Closed-form bounds for a benzenoid C₃₃H₁₉ radical of eight rings in the Hubbard model

The molecule is C₃₃H₁₉, with the SMILES [CH]1C=CC=C2C=C3C(=CC=C4C3=CC=C3C=CC5=CC6=CC=CC7=CC=CC(=C76)C5=C34)C=C12. Its 33 carbons, numbered in that order, have one π orbital each, and the 40 bonds are 1–2–…–29, 30–31, 32–33, 1–33, 5–33, 7–12, 8–32, 11–31, 15–31, 18–30, 20–29, 24–29 and 28–30. The Hamiltonian is H = −t Σ hᵢⱼ + U Σ nᵢ↑nᵢ↓, where hᵢⱼ = Σσ (c†ᵢσ cⱼσ + h.c.) hops along a bond. Here t = 1 and U = 12, so energies are in units of t.

We bracket E₀, the lowest energy of this finite lattice model with 33 π electrons, from the bond graph and its spectrum. Working figures are rounded, while bounds come from interval arithmetic.

Bounds are rounded outwards (lower ones down, upper ones up), and working figures to the nearest. Gaps and percentages come from the printed bounds.

The graph is bipartite, with the 17 atoms 1, 3, 5, 7, 9, 11, 13, 15, 17, 19, 21, 23, 25, 27, 29, 30 and 32 on one sublattice and 16 on the other, so by Lieb's theorem the ground state has spin 1/2. Its adjacency matrix A has one zero eigenvalue, and the others are ±x, where y = x² solves y¹⁶ − 40y¹⁵ + 719y¹⁴ − … + 5144 = 0. So x = 2.603605, 2.456225, 2.259660, 2.006962, 1.768679, 1.722758, 1.504403, 1.479003, 1.276369, 1.227890, 1.081563, 1 (twice), 0.744028, 0.684706 and 0.422413. Dropping the repulsion gives E₀ ≥ −2Σx ≥ −46.477.

Langer and Mattis's bound splits H − 99 by spin, into two copies of Tσ + 3Σsᵢ(nᵢσ − ½), where Tσ is one spin's hopping and sᵢ = 2nᵢ,−σ − 1 = ±1 is conserved. With s the diagonal matrix of those signs, each is at least −½tr√(A² + 9 − 3(As + sA)). Changing sign on one sublattice reverses only the last term, so by concavity it can be dropped:
E₀ ≥ 99 − tr√(A² + 9) ≈ 99 − 2(3.9722 + 3.8772 + 3.7558 + 3.6094 + 3.4826 + 3.4595 + 3.3561 + 3.3448 + 3.2602 + 3.2416 + 3.1890 + 2×3.1623 + 3.0909 + 3.0771 + 3.0296) − 3 = −12.1412, and the certified bound is E₀ ≥ −12.142.

Counting closed walks avoids the eigenvalues. From tr A² = 80, Jensen's inequality gives E₀ ≥ 99 − 33√(80/33 + 9) ≥ −12.540. The graph has 40 bonds, 61 two-bond paths, 94 three-bond paths, 14 three-armed stars and eight 6-cycles, so tr A⁴ = 2×40 + 4×61 = 324 and tr A⁶ = 2×40 + 12×61 + 6×94 + 12×14 + 12×8 = 1640. The Gauss rule with these moments of y = x² has nodes at the roots of 1073y² − 7050y + 6556, 1.1213 and 5.4491, with weights 23.0648 and 9.9352. It can only overestimate √(y + 9), whose fourth derivative is negative, so E₀ ≥ −12.144, which recovers 99% of the 0.398 that Jensen lost.

For upper bounds, let the two spins fill the negative levels of −A with opposite staggered potentials ±Δ. At Δ = 5.8, with ω = √(x² + Δ²), each eigenvalue ±x contributes −x²/ω to the hopping energy and Δ/ω to the total staggered moment.

x | eigenvalues | ω | x²/ω | Δ/ω
2.603605 | 2 | 6.357575 | 1.066249 | 0.912298
2.456225 | 2 | 6.298654 | 0.957830 | 0.920832
2.259660 | 2 | 6.224634 | 0.820299 | 0.931782
2.006962 | 2 | 6.137418 | 0.656285 | 0.945023
1.768679 | 2 | 6.063681 | 0.515895 | 0.956515
1.722758 | 2 | 6.050446 | 0.490525 | 0.958607
1.504403 | 2 | 5.991930 | 0.377713 | 0.967969
1.479003 | 2 | 5.985604 | 0.365452 | 0.968992
1.276369 | 2 | 5.938781 | 0.274319 | 0.976631
1.227890 | 2 | 5.928551 | 0.254314 | 0.978317
1.081563 | 2 | 5.899981 | 0.198268 | 0.983054
1.000000 | 4 | 5.885576 | 0.169907 | 0.985460
0.744028 | 2 | 5.847527 | 0.094669 | 0.991872
0.684706 | 2 | 5.840276 | 0.080274 | 0.993104
0.422413 | 2 | 5.815362 | 0.030683 | 0.997358
0.000000 | 1 | 5.800000 | 0.000000 | 1.000000

The hopping energy is −13.045178, and the moment per atom is m = 0.9668651. Each atom's double occupancy is (1 − mᵢ²)/4, and uneven moments only lower the total, so this spin-density wave's repulsion is at most 99(1 − m²) ≈ 6.452016, and E₀ ≤ −6.593. A self-consistent unrestricted determinant reaches −6.597.

A product of singlets puts the six-electron ground state on the hexagons {1, 2, 3, 4, 5, 33}, {7, 8, 9, 10, 11, 12}, {15, 16, 17, 18, 30, 31} and {20, 21, 22, 23, 24, 29} (at most −1.3998 each) and the two-electron one on 13–14, 25–26 and 27–28 (6 − √40 = −0.3246 each), and leaves one electron on each of atoms 6, 19 and 32. The other 13 bonds average to zero, so E₀ ≤ −6.572.

With the unrestricted determinant, −12.142 ≤ E₀ ≤ −6.597, a gap of 84% of that state's binding energy from separate atoms. Redoing the closed-form constructions at other U gives:

U | E₀ ≥ | ≤ spin-density wave | ≤ product of singlets | gap to the best of these
0.5 | −42.693 | −42.355 | −34.397 | 0.80%
1 | −39.326 | −38.235 | −31.089 | 2.9%
2 | −33.684 | −30.064 | −25.345 | 12%
4 | −25.641 | −18.301 | −17.160 | 40%
8 | −16.718 | −9.758 | −9.608 | 71%
16 | −9.450 | −4.968 | −4.979 | 90%